Certified correlations of the spin-(½, 1) Heisenberg dimerized J₁–J₂ chain

Each cell n ∈ ℤ has spins aₙ and bₙ of lengths ½ and 1 (ħ = 1), and

H = Σₙ [aₙ·bₙ + 0.25 bₙ·aₙ₊₁ − 0.5 (aₙ·aₙ₊₁ + bₙ·bₙ₊₁)].

Bound the mean of O = bₙ·bₙ₊₁, averaged over n, in every ground state, and then other correlations.

Bounds, including those on probabilities, are rounded outwards (lower ones down, upper ones up). Widths and probabilities come from the printed bounds.

The spectrum of O runs from −2 to 1. A matrix-product state of bond dimension χ = 48 has energy at most U = −1.5318 per cell. A ground state of H is a trial state for H + tΣₙO, so if that operator's energy is at least L(t), then t⟨O⟩ ≥ L(t) − U.

For t = 0.5, that operator is the sum of the translates of

K = 0.65 a₂·b₂ + 0.35 a₃·b₃ + 0.2 b₁·a₂ + 0.05 b₂·a₃ − 0.5 a₂·a₃.

The lowest sectors of K begin at −0.995 for total spin 0, −1.069 for 1 and −1.126 for 2. So ⟨O⟩ ≥ (−1.126 + 1.5318)/0.5 ≥ 0.811.

For t = −1, take

K = 0.8 a₂·b₂ + 0.2 a₃·b₃ + 0.4 b₁·a₂ − 0.15 b₂·a₃ − 0.5 a₂·a₃ + 0.1 b₁·b₂ − 1.6 b₂·b₃.

The lowest sectors of K begin at −2.380 for total spin 0, −2.462 for 1 and −2.516 for 2. So ⟨O⟩ ≤ (−2.516 + 1.5318)/(−1) ≤ 0.985.

Averaged over translations, any state's density matrix on the consecutive sites a₁, b₁, a₂, b₂, a₃, b₃, a₄, b₄, a₅ (written a₁…a₅) has equal marginals on its first and last seven spins. Minimizing the energy over all such matrices, at round values of t picked with hindsight from the optimization below, gives:

t | L(t) | ⟨O⟩
−1 | −2.481 | ≤ 0.950
−0.5 | −2.002 | ≤ 0.941
−0.2 | −1.7202 | ≤ 0.942
0.1 | −1.4476 | ≥ 0.842
0.2 | −1.3598 | ≥ 0.860
0.5 | −1.113 | ≥ 0.837

With t optimized for each side, and shown rounded, the interval closes as follows. Each row rests on separate certificates, which are not printed. At infinite t, H drops out, which leaves a bound on O alone, such as an end of its spectrum. Widths are fractions of the operator's spectral range.

best cluster tried of each length, by L(0) | L(0) | best t (lower, upper) | ⟨O⟩ | width | time
a₁…b₂ | −1.611 | 0.59, −∞ | 0.786 to 1 | 7.1% | 0.08 s
b₁…b₃ | −1.558 | 0.433, −1.4 | 0.829 to 0.983 | 5.1% | 0.2 s
a₁…b₃ | −1.557 | 0.429, −1.3 | 0.829 to 0.982 | 5.1% | 0.2 s
b₁…b₄ | −1.5408 | 0.29, −0.50 | 0.851 to 0.949 | 3.3% | 0.3 s
a₁…b₄ | −1.5408 | 0.29, −0.50 | 0.851 to 0.949 | 3.3% | 0.8 s
a₁…a₅ | −1.5371 | 0.23, −0.34 | 0.860 to 0.938 | 2.6% | 4 s

Without any U, a₁…a₅ allows −1.501 to 1; with U = −1.24999 (χ = 1), 0.349 to 1; with U = −1.5 (χ = 2), 0.774 to 0.979; with U = −1.5299 (χ = 4), 0.852 to 0.943.

The same method bounds other means. The last two columns, from the density matrix that gives L(0) and from the trial state, are uncertified.

operator | spectral range | proved on a₁…a₅ | width | at L(0) | trial state
aₙ·bₙ | 1.5 | −0.890 to −0.812 | 5.2% | −0.853 | −0.859
bₙ·aₙ₊₁ | 1.5 | −0.584 to −0.466 | 7.9% | −0.526 | −0.520
aₙ·aₙ₊₁ | 1 | 0.183 to 0.218 | 3.5% | 0.202 | 0.197
bₙ·bₙ₊₁ | 3 | 0.860 to 0.938 | 2.6% | 0.903 | 0.889
aₙ·bₙ₊₁ | 1.5 | −0.519 to −0.401 | 7.9% | −0.463 | −0.445
bₙ·aₙ₊₂ | 1.5 | −0.454 to −0.318 | 9.1% | −0.389 | −0.361
aₙ·aₙ₊₂ | 1 | 0.127 to 0.192 | 6.5% | 0.160 | 0.150
bₙ·bₙ₊₂ | 3 | 0.750 to 0.888 | 4.6% | 0.827 | 0.786
aₙ·bₙ₊₂ | 1.5 | −0.449 to −0.296 | 10% | −0.372 | −0.340

These averages over n have consequences. The spins aₙ and bₙ are entangled for at least some n, as −0.812 < −0.5, the limit for separable states. The spins bₙ and aₙ₊₁ add up to ½ with mean probability 64.4 to 72.3%.